A two-electron InP quantum dot in a magnetic field

Two electrons move in a continuous plane with ħω₀ = 5 meV of parabolic confinement and a perpendicular field of 0.9 T. InP is modelled by one band with m* = 0.08, dielectric constant 12.5 and |g*| = 1.3, taking 1 hartree = 27211.4 meV and μ_B = 0.057884 meV/T as exact. Is the ground state a singlet or a triplet?

Bounds on ε, on energies and on the fields at which levels change order are rounded outwards (lower ones down, upper ones up). Percentages come from the printed bounds.

In meV, ½ħω_c = 0.057884 × 0.9/0.08 = 0.651195, ħω = √(5² + 0.651195²) = 5.04223, and the effective hartree is 27211.4 × 0.08/12.5² = 13.9322. So the relative motion is p² + r²/4 + λ/r with λ = √(13.9322/5.04223) = 1.66226. If λ/r raises its lowest level of angular momentum m by ε, the energy is 5.04223(2 + m + ε) − 0.651195m, less 1.3 × 0.057884 × 0.9 = 0.067724 for the triplets of odd m. Only m ≥ 0 can win.

In the free state, Bazley gives ε ≥ min(λ/⟨r⟩, 2), and first order ε ≤ λ⟨r⟩/(2m + 1). The tangent 1/r ≥ 3/2a − r²/2a³ leaves an oscillator.
m | ⟨r⟩ | Bazley | a | tangent | first order
0 | √(π/2) | 1.326 | 1.8 | 1.3852 + 1(√0.4300 − 1), so 1.040 | 2.084
1 | (3/2)√(π/2) | 0.884 | 2.2 | 1.1334 + 2(√0.6878 − 1), so 0.792 | 1.042
2 | (15/8)√(π/2) | 0.707 | 2.6 | 0.9590 + 3(√0.8108 − 1), so 0.660 | 0.782

Now let f be that state times n powers of r. Rayleigh–Ritz gives upper bounds, and the inner projection λ/r ≥ λ|g⟩⟨g|r|g⟩⁻¹⟨g|, on the functions g = (free Hamiltonian − energy)f, gives lower ones.
m | at λ = 0 | simple bounds | n = 8
0 | 10.084 | [16.770, 20.593] | [17.62468, 17.62469]
1 | 14.408 | [18.865, 19.662] | [19.26133, 19.26134]
2 | 18.867 | [22.431, 22.810] | [22.66058, 22.66059]
The tangent at a = 2.9 puts m = 3 above 26.100 even with the Zeeman term, and rises by about 4.0 for each further m. So the ground state is the m = 0 singlet, with the m = 1 triplet 1.63664 to 1.63666 meV higher. Of the listed m, the simple bounds would leave m = 0 and 1 open.

The first five m have these energies at other fields, where a higher m may lie lower.
B (T) | ħω | λ | m = 0 | m = 1 | m = 2 | m = 3 | m = 4
0 | √(25 + 0²) = 5.000 | 1.669 | [17.501, 17.502] | [19.831, 19.832] | [23.777, 23.778] | [28.195, 28.196] | [32.815, 32.816]
0.225 | √(25 + 0.1628²) = 5.003 | 1.669 | [17.508, 17.509] | [19.661, 19.662] | [23.463, 23.464] | [27.703, 27.704] | [32.181, 32.182]
0.45 | √(25 + 0.3256²) = 5.011 | 1.667 | [17.532, 17.533] | [19.509, 19.510] | [23.172, 23.173] | [27.240, 27.241] | [31.579, 31.580]
1.35 | √(25 + 0.9768²) = 5.095 | 1.654 | [17.777, 17.778] | [19.085, 19.086] | [22.238, 22.239] | [25.666, 25.667] | [29.502, 29.503]
1.8 | √(25 + 1.302²) = 5.167 | 1.642 | [17.988, 17.989] | [18.980, 18.981] | [21.904, 21.905] | [25.040, 25.041] | [28.654, 28.655]
2.7 | √(25 + 1.954²) = 5.368 | 1.611 | [18.573, 18.574] | [18.966, 18.967] | [21.484, 21.485] | [24.089, 24.090] | [27.313, 27.314]

These selected pairs of levels provably change order:
m | n | between (T) | width/upper end | time
0 and 1 | 2 | 3.293 and 3.392 | 2.9% | 0.32 s
0 and 1 | 3 | 3.3303 and 3.3318 | 0.045% | 0.24 s
0 and 1 | 4 | 3.33061 and 3.33068 | 0.0021% | 0.24 s
0 and 1 | 6 | 3.33062 and 3.33063 | 0.00030% | 0.21 s
1 and 3 | 8 | 12.88386 and 12.88387 | 7.8×10⁻⁵% | 0.24 s